Ranking 4 shapes of H₈⁷⁺

Shape I: Sites 1–8 are fixed in the xy plane at (0,1), (1,1), (2,0), (2,1), (3,1), (3,2), (4,1) and (5,1), in units of 0.7.
Shape II: Sites 1–8 are fixed in the xy plane at (0,1), (1,0), (1,1), (2,0), (2,1), (3,0), (3,1) and (4,1), in units of 0.7.
Shape III: Sites 1–8 are fixed in the xy plane at (0,0), (0,1), (0,2), (1,1), (2,1), (3,0), (3,1) and (3,2), in units of 0.7.
Shape IV: Sites 1–8 are fixed in the xy plane at (0,0), (1,0), (2,0), (2,1), (3,0), (3,1), (4,1) and (5,1), in units of 0.7.
Each site holds a proton. An electron in ℝ³ has H = −½Δ − Σ Zᵢ/rᵢ in atomic units, Zᵢ being the 8 charges and rᵢ its distances to them. How do I, II, III and IV rank by the ground energy E, and by E + U with the nuclear repulsion U?

Bounds are rounded outwards (lower ones down, upper ones up). Differences and the percentage come from the printed bounds.

First, each one's point group, its repulsion, and the upper bound from an atomic orbital exp(−Zᵢrᵢ) on the best site:
I (C₂h): U = 7/0.7 + 4/√0.98 + 4/1.4 + 5/√2.45 + 3/2.1 + 2/√4.9 + 2/2.8 + 1/3.5 is in [23.4242, 23.4243]. Site 4 feels the potential 3/0.7 + 1/0.990 + 2/1.4 + 1/2.1 ≈ 7.20, and gives E ≤ −5.39.
II (C₂v): U = 9/0.7 + 6/√0.98 + 4/1.4 + 4/√2.45 + 2/2.1 + 2/√4.9 + 1/2.8 is in [26.5437, 26.5438]. Site 5 feels the potential 3/0.7 + 2/0.990 + 2/1.4 ≈ 7.73, and gives E ≤ −5.67.
III (D₂h): U = 7/0.7 + 4/√0.98 + 4/1.4 + 4/√2.45 + 3/2.1 + 4/√4.9 + 2/√6.37 is in [23.4812, 23.4813]. Site 4 feels the potential 2/0.7 + 2/0.990 + 1/1.4 + 2/1.57 ≈ 6.87, and gives E ≤ −5.36.
IV (C₂h): U = 8/0.7 + 4/√0.98 + 4/1.4 + 4/√2.45 + 2/2.1 + 3/√4.9 + 2/√8.33 + 1/√12.74 is in [24.1625, 24.1626]. Site 3 feels the potential 3/0.7 + 1/0.990 + 1/1.4 + 1/1.57 + 1/2.21 ≈ 7.10, and gives E ≤ −5.33.

By Lieb's monotonicity theorem, E can't fall if none of the 28 distances shrinks. No matching of equal nuclei does that for any two of I, II, III and IV.

Write E = −k²/2. Relative to −½Δ + k²/2, each k/rᵢ has the eigenvalue 1/n on the nth shell of Sturmians (hydrogen orbitals with exponent k) about its site. Raising these to 1/(N+1) past shell N can only strengthen the attraction, and dropping them only weaken it, so finite matrices enclose E (Birman–Schwinger). The table has these enclosures, and how many of the 6 pairs they order.
N | I | II | III | IV | by E | by E+U | time
2 | [−7.91, −4.89] | [−8.40, −5.65] | [−7.76, −4.70] | [−8.11, −5.12] | 0 | 0 | 70 ms
4 | [−7.08, −6.54] | [−7.77, −7.40] | [−6.89, −6.46] | [−7.28, −6.69] | 3 | 3 | 80 ms
6 | [−7.007, −6.922] | [−7.724, −7.671] | [−6.822, −6.754] | [−7.197, −7.103] | 6 | 6 | 0.2 s
8 | [−6.996, −6.971] | [−7.717, −7.700] | [−6.812, −6.791] | [−7.186, −7.160] | 6 | 6 | 0.4 s
12 | [−6.9912, −6.9851] | [−7.7134, −7.7087] | [−6.8075, −6.8021] | [−7.1805, −7.1744] | 6 | 6 | 4.4 s

With the best bounds above, the differences in E are IV − II in [0.528, 0.539], I − IV in [0.183, 0.196] and III − I in [0.177, 0.190]. So II < IV < I < III. The widest enclosure is 0.68% of the least difference between II and III, 0.9012. Despite a smaller U, I binds the electron better than III. The single orbitals wrongly put I below IV and III below IV. The differences in E + U are III − I in [0.234, 0.247], IV − III in [0.302, 0.315] and II − IV in [1.842, 1.854]. So I < III < IV < II.